Bazley's bounds for two charged anyons with statistics parameter 1/3 in a trap

Two anyons in a plane gain the phase exp(iπα), α = 1/3, on exchange, and their wavefunction vanishes at contact. They have H = ½(p₁² + p₂² + r₁² + r₂²) + V in oscillator units, with V = 0.3/r at distance r. E is the second level with relative angular momentum α and an unexcited centre of mass.

Bounds are rounded outwards (lower ones down, upper ones up). Gaps and other percentages come from the printed numbers.

Write the state as f(r) times the free r^(1/3) exp(−r²/4). On f, H = 7/3 + K + V, and means ⟨…⟩ have the weight r^(5/3) exp(−r²/2). Here Krᵏ = k rᵏ − k(k + 2/3) rᵏ⁻², so Kr² = −16/3 + 2r² and Kr⁴ = −(56/3)r² + 4r⁴. ⟨Krᵏ⟩ = 0 and ⟨r⟩ = μ = √2 Γ(11/6)/Γ(4/3) ≈ 1.489719 give ⟨r⁻¹⟩ = (3/5)μ, ⟨r²⟩ = 8/3, ⟨r³⟩ = (11/3)μ, ⟨r⁴⟩ = 112/9, ⟨r⁵⟩ = (187/9)μ, ⟨r⁶⟩ = 2240/27, ⟨r⁷⟩ = (4301/27)μ, ⟨r⁸⟩ = 58240/81 and ⟨r⁹⟩ = (124729/81)μ.

K has eigenfunctions f₀ = 1, f₁ = 1 − (3/8)r² and f₂ = 1 − (3/4)r² + (9/112)r⁴, at 0, 2 and 4, and ⟨f₁²⟩ = ⟨1 − (3/4)r² + (9/64)r⁴⟩ = 1 − 2 + 7/4 = 3/4 and ⟨f₂²⟩ = ⟨1 − (3/2)r² + (81/112)r⁴ − (27/224)r⁶ + (81/12544)r⁸⟩ = 1 − 4 + 9 − 10 + 65/14 = 9/14. If P projects on the first n, Schwarz's inequality gives Bazley's V ≥ P(PV⁻¹P)⁻¹P. K plus this smaller operator is an n × n matrix with all other levels untouched, so its levels are lower bounds. V⁻¹ = r/0.3 needs
⟨f₀|r|f₀⟩ = ⟨r⟩ = μ
⟨f₀|r|f₁⟩ = ⟨r − (3/8)r³⟩ = μ − (11/8)μ = −(3/8)μ
⟨f₁|r|f₁⟩ = ⟨r − (3/4)r³ + (9/64)r⁵⟩ = μ − (11/4)μ + (187/64)μ = (75/64)μ
⟨f₀|r|f₂⟩ = ⟨r − (3/4)r³ + (9/112)r⁵⟩ = μ − (11/4)μ + (187/112)μ = −(9/112)μ
⟨f₁|r|f₂⟩ = ⟨r − (9/8)r³ + (81/224)r⁵ − (27/896)r⁷⟩ = μ − (33/8)μ + (1683/224)μ − (4301/896)μ = −(369/896)μ
⟨f₂|r|f₂⟩ = ⟨r − (3/2)r³ + (81/112)r⁵ − (27/224)r⁷ + (81/12544)r⁹⟩ = μ − (11/2)μ + (1683/112)μ − (4301/224)μ + (124729/12544)μ = (15921/12544)μ.
Normalized, V⁻¹ ≈ [[4.966, −2.150, −0.4977], [−2.150, 7.759, −2.945], [−0.4977, −2.945, 9.804]], which is inverted before rounding.
For n = 2, inverting and adding K gives [[0.2288, 0.0634], [0.0634, 2.1465]], with second eigenvalue 1.18765 + √(0.95885² + 0.0634²) ≈ 2.149 < 4, so E − 7/3 ≥ 2.148.
For n = 3, inverting and adding K gives [[0.240, 0.080, 0.036], [0.080, 2.172, 0.056], [0.036, 0.056, 4.121]], with second eigenvalue 2.174 < 6, so E − 7/3 ≥ 2.173.

From above, ⟨1/r − (3/8)r⟩ = (3/5)μ − (3/8)μ = (9/40)μ and ⟨1/r − (3/4)r + (9/64)r³⟩ = (3/5)μ − (3/4)μ + (33/64)μ = (117/320)μ give the Ritz matrix [[0.268, 0.116], [0.116, 2.218]], with second eigenvalue 1.243 + √(0.975² + 0.116²) ≈ 2.225. Here are the bounds on E − 7/3, with gaps relative to V's shift of this level, about 0.214.
n | lower | upper | gap
2 | 2.148 | 2.225 | 36%
3 | 2.173 | 2.218 | 21%
4 | 2.184 | 2.217 | 15%
8 | 2.199 | 2.215 | 7.5%
16 | 2.2061 | 2.2145 | 3.9%
32 | 2.2098 | 2.2143 | 2.1%
The last step divides the gap by 3.9/2.1 ≈ 1.9 ≈ 2^0.9, and 97% of the rest is the lower bound's, measured from the middle of the final enclosure. Even functions miss the cusp f′(0)/f(0) = 9/50. Inner projections and Rayleigh–Ritz on 8 powers of r, odd ones included (30 ms), give 2.2141863869 ≤ E − 7/3 ≤ 2.2141863896. Altogether 4.5475197202 ≤ E ≤ 4.5475197230.